Magnetization curves of an Ising model on the pyrochlore lattice, with J₁, J₂ and J₃′

The infinite pyrochlore lattice has sites (0,0,0), (1,1,0), (1,0,1), (0,1,1), repeated with periods (2,2,0), (2,0,2) and (0,2,2), with metric R² = x² + y² + z². Each site has a spin σ = ±1, and H = Σ J σᵢσⱼ, counting each pair once, with couplings labelled by symmetry class.

class | R² | example | pairs per site
1 | 2 | (0,0,0) to (1,1,0) | 3
2 | 6 | (0,0,0) to (2,−1,1) | 6
3′ | 8 | (0,0,0) to (2,2,0), a site at its midpoint | 3

Bound the least energy per site E₀ at each magnetization M from 0 to 1, for (J₁, J₂, J₃′) = (3, 1, −1), (10, 2, 1), (10, 1, 1), (12, 7, 6) and (8, −5, 1).

With spatial averages M = ⟨σ⟩ and C = ⟨σᵢσⱼ⟩, the energy per site is E = 3J₁C₁ + 6J₂C₂ + 3J₃′C₃′. An inequality that holds in every state of a small cluster can be averaged over all the cluster's symmetry images. That makes it a linear constraint on these moments in any configuration, periodic or not. Below, a, b, c, … are the values on a cluster's sites, in order, and brackets give the classes of their pairs. Coexisting domains of two structures attain the chord between their points (M, E). Kanamori's method proves a chord to be E₀ by writing E minus the chord as a sum of nonnegative terms.

For (3, 1, −1), E = 9C₁ + 6C₂ − 3C₃′. A search of periodic cells suggests these structures, with moments (M, C₁, C₂, C₃′):
I: σ = −1 only where z ≡ 1 mod 2 (4-site cell); (0, −1/3, −1/3, 1); E = −8
II: σ = −1 only where x + y + z ≡ 0 mod 4 (4-site cell); (1/2, 0, 0, 1); E = −3
III: σ = +1 everywhere; (1, 1, 1, 1); E = 12

On the right triangle a (0,0,0), b (2,2,0), c (1,0,1) [ac in class 1; bc in 2; ab in 3′], ⟨(b+c−a)²⟩ = 3 − 2C₁ + 2C₂ − 2C₃′ ≥ 1, as the sum is odd, so L₁ = 1 − C₁ + C₂ − C₃′ ≥ 0.
On the tetrahedron a (−1,−1,0), b (0,0,0), c (1,0,1), d (0,1,1) [ab, bc, bd, cd in 1; ac, ad in 2], ⟨(a+b+c+d−1)²⟩ = 5 − 8M + 8C₁ + 4C₂ ≥ 1, so L₂ = 1 − 2M + 2C₁ + C₂ ≥ 0.
Chord I–II is exact, as E − (10M − 8) = L₁ + 5L₂ + 2(1 − C₃′) ≥ 0.
On (0,0,0), (2,−1,1) [in class 2], L₃ = ⟨(1−a)(1−b)⟩ = 1 − 2M + C₂ ≥ 0.
On (0,0,0), (1,1,0) [in class 1], L₄ = ⟨(1−a)(1−b)⟩ = 1 − 2M + C₁ ≥ 0.
Chord II–III is exact, as E − (30M − 18) = 6L₃ + 9L₄ + 3(1 − C₃′) ≥ 0.

So in a field, with energy E − hM, M = 0 for 0 < h < 10, M = 1/2 for 10 < h < 30 and M = 1 for h > 30. A linear program at fixed M also bounds E₀, starting from the range that the one-site moment leaves each term alone (Fréchet's inequalities). The table gives its bound at the M of I and II as larger clusters are admitted, and the worst gap there, relative to the 8 by which I beats a random arrangement with the same M, which has E = 0.

M | 0 | 1/2 | gap
each term alone (Fréchet) | −18 | −3 | 125%
plus L on ≤ 3 sites | −18 | −3 | 125%
plus L on ≤ 4 sites | −8 | −3 | 0

For (10, 2, 1), E = 30C₁ + 12C₂ + 3C₃′. The candidates are:
I: M = 0, E = −11
IV: σ = −1 only where 5y + z ≡ 0, 2, 7, 9 mod 10 (20-site cell); (1/5, −1/5, −1/5, 7/15); E = −7
V: σ = −1 only where 6x + z ≡ 0, 1, 3, 10 mod 12 (24-site cell); (1/3, −1/9, −1/9, 5/9); E = −3
II: M = 1/2, E = 3
VI: σ = −1 only where 3y + z ≡ 1 mod 6 (12-site cell); (2/3, 1/3, 1/3, 5/9); E = 47/3
VII: σ = −1 only at (5,1,0), (3,3,0), (1,5,0), (3,−2,1), (0,1,1), with periods (2,0,2), (2,6,−4), (−2,6,4) (36-site cell); (13/18, 4/9, 4/9, 13/27); E = 181/9
VIII: σ = −1 only at (1,1,−4), (3,1,−2), (1,3,−2), (0,0,0), (5,1,0), (3,3,0), (1,5,0), (−2,3,1), (5,3,2), (3,5,2), (3,0,3), (0,3,3), (−1,−1,4), (2,3,5), with periods (6,6,0), (6,0,6), (0,6,6) (108-site cell); (20/27, 13/27, 13/27, 13/27); E = 65/3
III: M = 1, E = 45

On a (2,1,−1), b (1,2,−1), c (0,0,0), d (1,1,0), e (2,2,0), f (1,0,1), g (0,1,1) [ab, ad, ae, bd, be, cd, cf, cg, de, df, dg, fg in 1; ac, af, bc, bg, ef, eg in 2; ag, bf, ce in 3′], ⟨(a+b+c+2d+e+f+g−1)²⟩ = 11 − 16M + 36C₁ + 12C₂ + 6C₃′ ≥ 1, so L₅ = 5 − 8M + 18C₁ + 6C₂ + 3C₃′ ≥ 0.
Chord I–IV is exact, as E − (20M − 11) = 6L₂ + L₅ ≥ 0.
On the regular tetrahedron a (0,0,0), b (1,1,0), c (1,0,1), d (0,1,1) [all pairs in class 1], ⟨(a+b+c+d−1)²⟩ = 5 − 8M + 12C₁ ≥ 1, so L₆ = 1 − 2M + 3C₁ ≥ 0.
On the sites of L₅, ⟨(a+b+c+d+e+f+g−2)²⟩ = 11 − 28M + 24C₁ + 12C₂ + 6C₃′ ≥ 1, so L₇ = 5 − 14M + 12C₁ + 6C₂ + 3C₃′ ≥ 0.
Chord IV–V is exact, as E − (30M − 13) = 6L₂ + 2L₆ + L₇ ≥ 0.
On the sites of L₅, ⟨(a+b+c+2d+e+f+g−3)²⟩ = 19 − 48M + 36C₁ + 12C₂ + 6C₃′ ≥ 1, so L₈ = 3 − 8M + 6C₁ + 2C₂ + C₃′ ≥ 0.
Chord V–II is exact, as E − (36M − 15) = 6L₂ + 3L₈ ≥ 0.
On the sites of L₅, ⟨(a+b+c+d+e+f+g−4)²⟩ = 23 − 56M + 24C₁ + 12C₂ + 6C₃′ ≥ 1, so L₉ = 11 − 28M + 12C₁ + 6C₂ + 3C₃′ ≥ 0.
Chord II–VI is exact, as E − (76M − 35) = 6L₃ + 18L₄ + L₉ ≥ 0.
On (0,0,0), (2,2,0) [in class 3′], L₁₀ = ⟨(1−a)(1−b)⟩ = 1 − 2M + C₃′ ≥ 0.
Chord VI–VII is not proved: E − (80M − 265/7) = (54/7)L₃ + (150/7)L₄ + (5/7)L₉ + (6/7)L₁₀ ≥ 0 falls 4/21 short, at moments (5/7, 3/7, 3/7, 3/7) for which no structure was found.
Chord VII–VIII is not proved: E − (84M − 285/7) = (66/7)L₃ + (174/7)L₄ + (3/7)L₉ + (12/7)L₁₀ ≥ 0 falls 10/63 short.
Chord VIII–III is exact, as E − (90M − 45) = 12L₃ + 30L₄ + 3L₁₀ ≥ 0.
So M = 0 for 0 < h < 20, M = 1/5 for 20 < h < 30, M = 1/3 for 30 < h < 36, M = 1/2 for 36 < h < 76 and M = 1 for h > 90. This leaves out the structures next to an unproved chord. At M = 0 the linear program's bound, with Fréchet's inequalities always kept, drops from −11 to −13 without L₅. No other single L matters there.

For (10, 1, 1), E = 30C₁ + 6C₂ + 3C₃′. The candidates are:
I: M = 0, E = −9
IV: M = 1/5, E = −29/5
IX: σ = −1 only at (1,1,0), (0,1,1), (1,2,3), (1,1,4), with periods (2,2,0), (2,−2,0), (2,0,6) (12-site cell); (1/3, −1/9, 0, 1/3); E = −7/3
II: M = 1/2, E = 3
VI: M = 2/3, E = 41/3
VII: M = 13/18, E = 157/9
VIII: M = 20/27, E = 169/9
III: M = 1, E = 39

Chord I–IV is exact, as E − (16M − 9) = L₅ + 4L₆ ≥ 0.
Chord IV–IX is exact, as E − (26M − 11) = 6L₆ + L₇ ≥ 0.
Chord IX–II is exact, as E − (32M − 13) = 4L₆ + 3L₈ ≥ 0.
Chord II–VI is exact, as E − (64M − 29) = 18L₄ + L₉ ≥ 0.
Chord VI–VII is not proved: E − (68M − 223/7) = (12/7)L₃ + (150/7)L₄ + (5/7)L₉ + (6/7)L₁₀ ≥ 0 falls 4/21 short, at moments (5/7, 3/7, 3/7, 3/7) for which no structure was found.
Chord VII–VIII is not proved: E − (72M − 243/7) = (24/7)L₃ + (174/7)L₄ + (3/7)L₉ + (12/7)L₁₀ ≥ 0 falls 10/63 short.
Chord VIII–III is exact, as E − (78M − 39) = 6L₃ + 30L₄ + 3L₁₀ ≥ 0.
So M = 0 for 0 < h < 16, M = 1/5 for 16 < h < 26, M = 1/3 for 26 < h < 32, M = 1/2 for 32 < h < 64 and M = 1 for h > 78. This leaves out the structures next to an unproved chord. At M = 0 the linear program's bound drops from −9 to −11 without L₅ and −43/3 without L₆. No other single L matters there.

For (12, 7, 6), E = 36C₁ + 42C₂ + 18C₃′. The candidates are:
X: σ = −1 only at (0,2,−2), (1,3,−2), (0,0,0), (1,1,0), (−2,2,0), (3,3,0), (1,0,1), (0,1,1), (3,2,1), (−2,3,1), (−2,0,2), (3,1,2), (−1,0,3), (2,1,3), (1,2,3), (0,3,3), with periods (0,4,0), (4,0,4), (4,0,−4) (32-site cell); (0, 0, −1/3, −1/3); E = −20
XI: σ = −1 only where z ≡ 0 mod 3 (12-site cell); (1/3, 1/9, −1/3, 1/9); E = −8
XII: σ = −1 only at (1,0,−3), (0,1,−3), (0,0,0), (1,1,0), (−2,2,0), (−1,3,0), (0,−2,2), (−2,0,2), (3,1,2), (1,3,2), (1,0,5), (0,1,5), (−1,2,5), (2,3,5), with periods (4,4,0), (4,−4,0), (4,0,8) (64-site cell); (9/16, 7/24, 1/8, 5/24); E = 39/2
XIII: σ = −1 only at (2,1,−5), (2,−1,−3), (−1,2,−3), (0,0,0), (1,1,0), (−2,2,0), (−1,3,0), (0,−2,2), (−2,0,2), (3,1,2), (1,3,2), (2,−1,5), (1,0,5), (3,2,5), (0,5,5), (0,3,7), (1,0,9), (0,1,9), with periods (4,4,0), (4,−4,0), (4,0,12) (96-site cell); (5/8, 13/36, 1/4, 1/4); E = 28
VIII: M = 20/27, E = 416/9
III: M = 1, E = 96

On (2,2,0), (1,0,1), (3,1,2) [all pairs in class 2], (a+b+c)² ≥ 1 gives L₁₁ = 1 + 3C₂ ≥ 0.
On the octahedron a (2,1,−1), b (1,2,−1), c (0,0,0), d (2,2,0), e (1,0,1), f (0,1,1) [ab, ad, bd, ce, cf, ef in 1; ac, ae, bc, bf, de, df in 2; af, be, cd in 3′], ⟨(a+b+c+d+e+f−1)²⟩ = 7 − 12M + 12C₁ + 12C₂ + 6C₃′ ≥ 1, so L₁₂ = 1 − 2M + 2C₁ + 2C₂ + C₃′ ≥ 0.
Chord X–XI is exact, as E − (36M − 20) = 2L₁₁ + 18L₁₂ ≥ 0.
On the sites of L₁₂, ⟨(a+b+c+d+e+f−3)²⟩ = 15 − 36M + 12C₁ + 12C₂ + 6C₃′ ≥ 1, so L₁₃ = 7 − 18M + 6C₁ + 6C₂ + 3C₃′ ≥ 0.
Chord XI–XII is exact, as E − (120M − 48) = 6L₃ + 6L₁₃ ≥ 0.
Chord XII–XIII is not proved: E − (136M − 288/5) = (78/5)L₃ + (8/5)L₉ + (24/5)L₁₀ + (14/5)L₁₃ ≥ 0 falls 3/5 short, at moments (3/5, 1/3, 1/5, 1/5) for which no structure was found.
Chord XIII–VIII is not proved: E − ((3936/25)M − 2496/35) = (4758/175)L₃ + (1116/175)L₄ + (432/175)L₉ + (1854/175)L₁₀ ≥ 0 falls 32/35 short, at moments (5/7, 3/7, 3/7, 3/7) for which no structure was found.
Chord VIII–III is exact, as E − (192M − 96) = 42L₃ + 36L₄ + 18L₁₀ ≥ 0.
So M = 0 for 0 < h < 36, M = 1/3 for 36 < h < 120 and M = 1 for h > 192. This leaves out the structures next to an unproved chord. At M = 0 the linear program's bound drops from −20 to −24 without L₁₁ and −32 without L₁₂. No other single L matters there.

For (8, −5, 1), E = 24C₁ − 30C₂ + 3C₃′. The candidates are:
XIV: σ = −1 only where 2x + y ≡ 0, 1 mod 4 (8-site cell); (0, −1/3, 1/3, −1/3); E = −19
XV: σ = −1 only at (0,0,0), (2,3,1), (3,1,2), (1,2,3), with periods (4,0,0), (0,4,0), (0,0,4) (16-site cell); (1/2, 0, 1/2, 0); E = −15
III: M = 1, E = −3

On (0,0,0), (1,1,0), (2,−1,1) [ab in 1; ac, bc in 2], (a+b−c)² ≥ 1 gives L₁₄ = 1 + C₁ − 2C₂ ≥ 0.
On a (1,2,−1), b (0,0,0), c (1,1,0), d (2,2,0), e (3,3,0), f (1,0,1), g (0,1,1), k (3,2,1), l (2,3,1), m (1,−1,2), o (2,0,2), p (3,1,2), r (4,2,2), s (3,0,3), t (2,1,3), add these lines, whose means follow the arrows:
  2(bg + el + st) + cg + dl + fg + kl + ot + pt → 12C₁
  −(ck + cl + co + df + dg + dp + fp + ft + go + ko + kt + lp) − 2(ab + ae + ag + al + bm + er + gm + lr + ms + mt + rs + rt) → −36C₂
  bd + bo + ce + ep + fs + ks → 6C₃′
  bl + bt + eg + et + gs + ls − (bk + bp + cs + ds + ef + eo) → 0, in a further class 5, with R² = 14
Over 2¹⁵ states the least sum is −18, so L₁₅ = 3 + 2C₁ − 6C₂ + C₃′ ≥ 0.
Chord XIV–XV is exact, as E − (8M − 19) = 4L₆ + 6L₁₄ + 3L₁₅ ≥ 0.
Chord XV–III is exact, as E − (24M − 27) = 9L₄ + 3L₁₀ + 15L₁₄ ≥ 0.
So M = 0 for 0 < h < 8, M = 1/2 for 8 < h < 24 and M = 1 for h > 24. At M = 0 the linear program's bound drops from −19 to −65/3 without L₁₄ and −141/7 without L₁₅. No other single L matters there.

The searches whose results were kept took 2 s.